Exactly solvable pieces for the spin-3/2 Heisenberg model on a bond-depleted square lattice, J = (1, 1/4, 1/2, 1/2)

Spins 3/2 sit on an infinite square lattice with 1/5 of its bonds removed. Its 2D cell has five sites (A1, A2, B1, B2, C), and B1(1,0) is B1 shifted by (1,0) cells. Each cell's eight bonds form four symmetry classes:
class 1, J₁ = 1: B1–C, B2–C (making three-site paths)
class 2, J₂ = 1/4: A1–B1(1,0), A2–B2(1,0) (making dimers)
class 3, J₃ = 1/2: A1–A2(0,−1), A1–A2(1,−1) (making chains)
class 4, J₄ = 1/2: A1–B1, A2–B2 (making dimers)
H = Σ J Sᵢ·Sⱼ counts each bond once, with ħ = 1. Bound the ground-state energy per site, e.

Decimal bounds are rounded outwards (lower ones down, upper ones up). Gaps and percentages come from the printed numbers.

Let cₖ be the mean of ⟨S·S⟩ over class k. The classes have 2/5, 2/5, 2/5 and 2/5 bonds per site, so e = (2/5)c₁ + (1/10)c₂ + (1/5)c₃ + (1/5)c₄. An operator inequality on a small piece, averaged over its symmetry copies, constrains c₁, c₂, c₃ and c₄ in any state. Minimizing e under such constraints gives a lower bound. A piece's sites are numbered as listed, and a sum of spins shares its letter with its quantum number.

Single bonds allow −15/4 ≤ c₁, c₂, c₃, c₄ ≤ 9/4, so e ≥ −27/8, with the optimum c = (−15/4, −15/4, −15/4, −15/4).

Stars.
(a) On the two-arm star {C, B1, B2}, K = S₂+S₃ and T = S₁+K give S₁·K = (1/2)T(T+1) − (1/2)K(K+1) − 15/8, with minimum −6 at (K, T) = (3, 3/2) (next −9/2 at (2, 1/2), then −7/2 at (3, 5/2)). Its two bonds of class 1 give 2c₁ ≥ −6, which the last optimum's −15/2 violates.
(b) On the three-arm star {A1, B1, A2(0,−1), A2(1,−1)}, K = S₂+S₃+S₄ and T = S₁+K give S₁·K = (1/2)T(T+1) − (1/2)K(K+1) − 15/8, with minimum −33/4 at (K, T) = (9/2, 3) (next −27/4 at (7/2, 2), then −21/4 at (5/2, 1)). Its bonds 1–3, 1–4 (class 3) and 1–2 (class 4) give 2c₃ + c₄ ≥ −33/4, which the last optimum's −45/4 violates.
(c) The three-arm star {B1, A1, C, A1(−1,0)} has the levels of (b). Its bonds 1–3 (class 1), 1–4 (class 2) and 1–2 (class 4) give c₁ + c₂ + c₄ ≥ −33/4, which the last optimum's −45/4 violates.
By (a), (b) and (c), e = (3/20)(2c₁) + (1/10)(2c₃ + c₄) + (1/10)(c₁ + c₂ + c₄) ≥ −9/10 − 33/40 − 33/40 = −51/20, now at c = (−3, −9/4, −21/8, −3).

Complete multipartite pieces.
(d) On the square {A1, A1(1,0), B1(1,0), A2(1,−1)} (opposite corners first), K = S₁+S₂, L = S₃+S₄ and T = K+L give K·L = (1/2)T(T+1) − (1/2)L(L+1) − (1/2)K(K+1), with minimum −12 at (K, L, T) = (3, 3, 0) (next −11 at (3, 3, 1)). Its bonds 1–3 (class 2), 1–4, 2–4 (class 3) and 2–3 (class 4) give c₂ + 2c₃ + c₄ ≥ −12, which the last optimum's −21/2 satisfies.
They gain nothing, as c = (−3, −9/4, −21/8, −3) still satisfies the one inequality kept for these pieces.

Trial states give upper bounds.
Put B1 and B2 down and A1, A2 and C up, reversing with each step along the second axis. Then 2 of 2, 2 of 2, 2 of 2 and 2 of 2 bonds are antiparallel, so c = (−9/4, −9/4, −9/4, −9/4) and e ≤ −81/40 = −2.025.
On each antiparallel bond of class 1, 3 or 4, with i up and j down, now apply exp(−2iθ SˣᵢSʸⱼ), and write s = sin θ, u = cos θ. These gates commute, and a partner of spin S shortens a site's mean spin by u^(2S). Summing 2S over a site's partners gives m = 9 (A1, A2) and 6 (B1, B2, C). With g = uᵐ⁻¹, a gated bond's ⟨S·S⟩ is multiplied by gᵢgⱼ + s(gᵢ + gⱼ), and any other's by u^(2S) for each partner that its ends don't share:
  c₁ = −(9/4)u¹⁰ − (9/2)su⁵
  c₂ = −(9/4)u¹⁵
  c₃ = −(9/4)u¹⁶ − (9/2)su⁸
  c₄ = −(9/4)u¹³ − (9/4)su⁵ − (9/4)su⁸
At s = 0.13, c ≈ (−2.6268, −1.9800, −2.5096, −2.5676) and e ≤ −2.2641.

Each row keeps the pieces above it, except in the last column. Gaps run from the exact fractions above to the −2.2641 of the gated state, relative to its magnitude.
pieces added | inequalities kept for these pieces (the strongest for each left side) | e ≥ | gap | e ≥ from these and single bonds
single bonds | 8 | −3.3750 | 49% | −3.3750
stars | 12 | −2.5500 | 13% | −2.5500
complete multipartite pieces | 1 | −2.5500 | 13% | −3.0750
The last column also rests on:
  for complete multipartite pieces, e = (2/5)c₁ + (1/10)c₄ + (1/10)(c₂ + 2c₃ + c₄) ≥ −3/2 − 3/8 − 6/5 = −123/40
Of the inequalities kept in all rows together, nine aren't printed above, as no bound in the table needs them.

So −2.5500 ≤ e ≤ −2.2641. The gated state leaves slack 0.7464 in (a), 0.6632 in (b) and 1.0756 in (c). Multiplied by 3/20, 1/10 and 1/10, that is 39%, 23% and 38% of the gap of 0.2859. With e ≤ −2.2641, the inequalities above force −3.000 ≤ c₁ ≤ −2.047; c₂ ≤ 1.359; c₃ ≤ −0.820; c₄ ≤ 0.305.

Varying J₂ alone also uses:
  c₁ + c₄ ≥ −6, from equal weights on the two-arm star {B1, A1, C}
  c₁ + c₂ ≥ −6, from equal weights on the two-arm star {B1, C, A1(−1,0)}
  c₂ + 2c₃ + c₄ ≥ −21/2, from equal weights on the four-arm star {A1, B1, A2(0,−1), B1(1,0), A2(1,−1)}
The bound is then a broken line:
J₂ | optimal c | e ≥
0 to 1/2 | (−3, −9/4, −21/8, −3) | −93/40 − (9/10)J₂
1/2 to 5/4 | (−3, −3, −21/8, −9/4) | −87/40 − (6/5)J₂
5/4 to 2 | (−9/4, −15/4, −9/4, −9/4) | −9/5 − (3/2)J₂